Weighted cluster bounds for the spinless t–V model on the chain of linked squares at n = 1/2

Spinless fermions move on an infinite one-dimensional lattice with sites A, B, C and D in each cell. Each cell's bonds, with the far end's cell offset in brackets, are of two types:
  α (in squares): A–B, A–C, B–D, C–D, with t = 1, V = −0.5
  β (links): D–A(1), with t = 0.5, V = −0.25
Coordination numbers are 3 for A and D, and 2 for B and C.

  H = Σ_bonds [−t T_ij + V q_i q_j],

with T_ij = c†_i c_j + h.c. and q_i = n_i − ½. There are n = 1/2 fermions per site, or 2 per cell, and e is the ground-state energy per site. How well do clusters of 2 to 14 sites bound e from below?

Bounds are rounded outwards (lower ones down, upper ones up). Unless stated otherwise, gaps and percentages come from the printed numbers.

Single bonds. First write H as a sum of two-site operators h.
  α, 4 per cell (1 = A, 2 = B): h = −T_12 − 0.5 q_1 q_2. With N = 0 to 2 fermions the lowest levels are −0.125, −0.875 and −0.125.
  β, 1 per cell (1 = D, 2 = A): h = −0.5 T_12 − 0.25 q_1 q_2. The levels are −0.0625, −0.4375 and −0.0625.
The minima add, so e ≥ [4 × (−0.875) − 0.4375]/4 ≥ −0.9844.

Upper bounds come from trial states. Uncorrelated sites, filled at random, have energy 0. A Hartree–Fock state in a doubled cell (densities that differ by up to 0.49 on equivalent sites) gives e ≤ −0.52658. A matrix-product state of bond dimension 16 gives e ≤ −0.52741. A gap is the distance from a lower bound to −0.52741, relative to the energy 0.52741 gained over the uncorrelated sites.

Anderson's clusters. Averaging a ground state over the lattice's symmetries keeps its energy and gives equivalent terms equal means. The equivalent sites are A ~ D and B ~ C. So if a cluster operator h has the same total coefficient, for each type of term, as one cell of H, then 4e = ⟨h⟩, which is at least the lowest level λ of h over all sectors of particle number. Particle–hole symmetry makes a chemical potential unnecessary. A cluster's means refer to the lowest state of h, or to a mixture if there are several. The table gives the lower bound on e when each total is shared equally, and when the shares are optimized. Sites are named by position, so B1 is site B of cell 1.
row | sites | shape | bonds | largest sector | equal weights | optimized | gap | seconds
(a) | B0 D0 A1 | path | 1α 1β | 3 | −0.88509 | −0.88509 | 68% | <0.1
(b) | B0 C0 D0 A1 | star | 2α 1β | 6 | −0.66165 | −0.66165 | 25% | <0.1
(c) | A0 B0 C0 D0 A1 | 4-ring, one dangling site | 4α 1β | 10 | −0.56076 | −0.55619 | 5.5% | <0.1
(d) | A0 B0 C0 D0 A1 B1 | 4-ring, two dangling sites | 5α 1β | 20 | −0.59929 | −0.54923 | 4.1% | <0.1
(e) | D0 A1 B1 C1 D1 A2 | 4-ring, two dangling sites | 4α 2β | 20 | −0.54161 | −0.54161 | 2.7% | <0.1
(f) | A0 B0 C0 D0 A1 B1 C1 | 4-ring, three dangling sites | 6α 1β | 35 | −0.57180 | −0.54398 | 3.1% | <0.1
(g) | A0 B0 C0 D0 A1 B1 C1 D1 | two 4-rings | 8α 1β | 70 | −0.54815 | −0.53950 | 2.3% | <0.1
(h) | A0 B0 C0 D0 A1 B1 C1 D1 A2 | two 4-rings, one dangling site | 8α 2β | 126 | −0.54184 | −0.53288 | 1.0% | 0.1
(i) | A0 B0 C0 D0 A1 B1 C1 D1 A2 B2 | two 4-rings, two dangling sites | 9α 2β | 252 | −0.56909 | −0.53273 | 1.0% | 0.4
(j) | D0 A1 B1 C1 D1 A2 B2 C2 D2 A3 | two 4-rings, two dangling sites | 8α 3β | 252 | −0.53935 | −0.53266 | 1.0% | 0.2
(k) | A0 B0 C0 D0 A1 B1 C1 D1 A2 B2 C2 D2 | three 4-rings | 12α 2β | 924 | −0.53716 | −0.53012 | 0.51% | 0.4
(l) | A0 B0 C0 D0 A1 B1 C1 D1 A2 B2 C2 D2 A3 B3 | three 4-rings, two dangling sites | 13α 3β | 3432 | −0.55596 | −0.52978 | 0.45% | 3
(m) | D0 A1 B1 C1 D1 A2 B2 C2 D2 A3 B3 C3 D3 A4 | three 4-rings, two dangling sites | 12α 4β | 3432 | −0.53616 | −0.52927 | 0.35% | 2
With equal weights (d), (f), (g), (h), (i) and (l) each lose to some smaller cluster. Optimized, (h) with 9 sites beats every equal-weight row.

Number the sites as listed, from 1. Row (c) has bonds α 12 13 24 34, β 45. Its optimized weights round to
  h = −1.55(T_12 + T_13)/2 − 2.45(T_24 + T_34)/2 − 0.5 T_45 − 0.46(q_1 q_2 + q_1 q_3)/2 − 1.54(q_2 q_4 + q_3 q_4)/2 − 0.25 q_4 q_5.
With 0, 1, 2, … fermions the lowest levels are about −0.56, −2.08, −2.225, −2.225, −2.08, −0.56. The proved minimum gives e ≥ −2.22474/4 ≥ −0.55619.

Row (d) has bonds α 12 13 24 34 56, β 45. Its optimized weights round to
  h = −1.52(T_12 + T_13)/2 − 2.28(T_24 + T_34)/2 − 0.2 T_56 − 0.5 T_45 − 0.36(q_1 q_2 + q_1 q_3)/2 − 1.28(q_2 q_4 + q_3 q_4)/2 − 0.36 q_5 q_6 − 0.25 q_4 q_5.
The levels are about −0.56, −2.06, −2.197, −2.196, −2.197, −2.06, −0.56. The proved minimum gives e ≥ −2.19717/4 ≥ −0.54930. A separate certificate, not shown, has less rounded coefficients, and its own minimum over all particle numbers gives −0.54923.

Row (h) has bonds α 12 13 24 34 56 57 68 78, β 45 89. In its certificate, h is the sum over rows of the coefficient times the average of the operators.
operators | equal share | mean at equal shares (uncertified) | optimized coefficient, rounded
T_ij on α bonds, total −4:
  T_12, T_13 | 1/4 | 0.52 | −0.46
  T_24, T_34 | 1/4 | 0.48 | −0.88
  T_56, T_57 | 1/4 | 0.52 | −1.47
  T_68, T_78 | 1/4 | 0.45 | −1.19
T_ij on β bonds, total −0.5:
  T_45 | 1/2 | 0.33 | −0.37
  T_89 | 1/2 | 0.72 | −0.13
q_i q_j on α bonds, total −2:
  q_1 q_2, q_1 q_3 | 1/4 | −0.01 | 0
  q_2 q_4, q_3 q_4 | 1/4 | −0.01 | −0.6
  q_5 q_6, q_5 q_7 | 1/4 | −0.04 | −0.89
  q_6 q_8, q_7 q_8 | 1/4 | −0.03 | −0.51
q_i q_j on β bonds, total −0.25:
  q_4 q_5 | 1/2 | −0.004 | −0.16
  q_8 q_9 | 1/2 | −0.13 | −0.09
The levels are about −0.56, −1.55, −2.07, −2.131, −2.132, −2.132, −2.131, −2.07, −1.55, −0.56. The proved minimum gives e ≥ −2.13152/4 = −0.53288. Equal weights let ⟨T_89⟩ exceed ⟨T_45⟩ by 0.39, and the optimum brings both to about 0.46.

Reweighting (h) gains 0.00896, or 62% of its gap at equal weights. By the unrounded bounds of separate runs, reweighting only T_ij gives 73% of that gain and only q_i q_j gives 59%.

The gap 0.00547 of (h) splits among the terms of H by the difference of their uncertified means:
term | coefficient per site | mean in the bound | in the best trial state | part of the gap
T_ij on α bonds | −1 | 0.4924 | 0.4916 | 0.0008
T_ij on β bonds | −0.125 | 0.4631 | 0.4031 | 0.0075
q_i q_j on α bonds | −0.5 | −0.0283 | −0.0221 | −0.0031
q_i q_j on β bonds | −0.0625 | −0.0518 | −0.0562 | 0.0003

Result: −0.52927 ≤ e ≤ −0.52741, a gap of 0.35%. The lower bound comes from row (m), by a separate certificate that is not shown.